Where the heavier nuclei go in He₂H₃⁶⁺ as a piece of the face-centred cubic lattice

Sites 1–5 are fixed at (0,0,0), (0,1,1), (1,0,1), (2,0,0) and (2,1,1), in units of 1.8/√2. Arrangement I has He on 1 and 2; II has He on 1 and 3; III has He on 1 and 4; IV has He on 1 and 5. The other sites hold protons. An electron in ℝ³ has H = −½Δ − Σ Zᵢ/rᵢ in atomic units, Zᵢ being the 5 charges and rᵢ its distances to them. How do I, II, III and IV rank by the ground energy E, and by E + U with the nuclear repulsion U?

Bounds are rounded outwards (lower ones down, upper ones up). Differences and the percentage come from the printed bounds.

First, each one's point group, its repulsion, and the upper bound from an atomic orbital exp(−Zᵢrᵢ) on the best site:
I (Cs): U = 11/1.8 + 4/√6.48 + 4/√9.72 is in [8.96546, 8.96547]. Site 1 feels the potential 3/1.8 + 1/2.55 + 1/3.12 ≈ 2.38, and gives E ≤ −4.37.
II (C₁): U = 13/1.8 + 3/√6.48 + 3/√9.72 is in [9.36298, 9.36299]. Site 3 feels the potential 5/1.8 ≈ 2.78, and gives E ≤ −4.76.
III (Cs): U = 10/1.8 + 5/√6.48 + 4/√9.72 is in [8.80274, 8.80275]. Site 1 feels the potential 2/1.8 + 2/2.55 + 1/3.12 ≈ 2.22, and gives E ≤ −4.21.
IV (C₂): U = 10/1.8 + 4/√6.48 + 5/√9.72 is in [8.73065, 8.73066]. Site 1 feels the potential 2/1.8 + 1/2.55 + 2/3.12 ≈ 2.14, and gives E ≤ −4.14.

By Lieb's monotonicity theorem, E can't fall if none of the 10 distances shrinks. No matching of equal nuclei does that for any two of I, II, III and IV.

Write E = −k²/2. Relative to −½Δ + k²/2, each k/rᵢ has the eigenvalue 1/n on the nth shell of Sturmians (hydrogen orbitals with exponent k) about its site. Raising these to 1/(N+1) past shell N can only strengthen the attraction, and dropping them only weaken it, so finite matrices enclose E (Birman–Schwinger). The table has these enclosures, and how many of the 6 pairs they order.
N | I | II | III | IV | by E | by E+U | time
2 | [−6.79, −3.05] | [−6.79, −3.15] | [−6.74, −2.83] | [−6.74, −2.78] | 0 | 0 | 70 ms
4 | [−5.06, −4.22] | [−5.18, −4.52] | [−4.85, −4.04] | [−4.81, −3.96] | 0 | 0 | 0.1 s
6 | [−4.81, −4.56] | [−5.01, −4.81] | [−4.56, −4.31] | [−4.49, −4.23] | 3 | 0 | 0.3 s
9 | [−4.739, −4.658] | [−4.950, −4.887] | [−4.487, −4.405] | [−4.404, −4.319] | 6 | 5 | 2.6 s

N = 9 leaves open III/IV in E + U. The ground state is invariant under its point group, and the same shells give a floor ρ under the second invariant level. So an invariant Gaussian trial function with variance σ² has Temple's E ≥ ⟨H⟩ − σ²/(ρ − ⟨H⟩).
III: 308 functions (9.3 s) give E ≤ ⟨H⟩ ≤ −4.453126 and σ² ≤ 0.000141; with ρ = −3.42, E(III) ≥ −4.453126 − 0.000141/1.033126 ≥ −4.45327.
IV: 295 functions (9.0 s) give E ≤ ⟨H⟩ ≤ −4.369061 and σ² ≤ 0.000119; with ρ = −3.36, E(IV) ≥ −4.369061 − 0.000119/1.009061 ≥ −4.36918.

With the best bounds above, the differences in E are I − II in [0.14, 0.30], III − I in [0.204, 0.286] and IV − III in [0.08394, 0.08421]. So II < I < III < IV. The widest enclosure is 16% of the least difference between II and IV, 0.51782. The differences in E + U are III − I in [0.042, 0.124], IV − III in [0.01184, 0.01213] and II − IV in [0.051, 0.115]. So I < III < IV < II. I beats III, I beats IV and III beats IV in spite of more repulsion.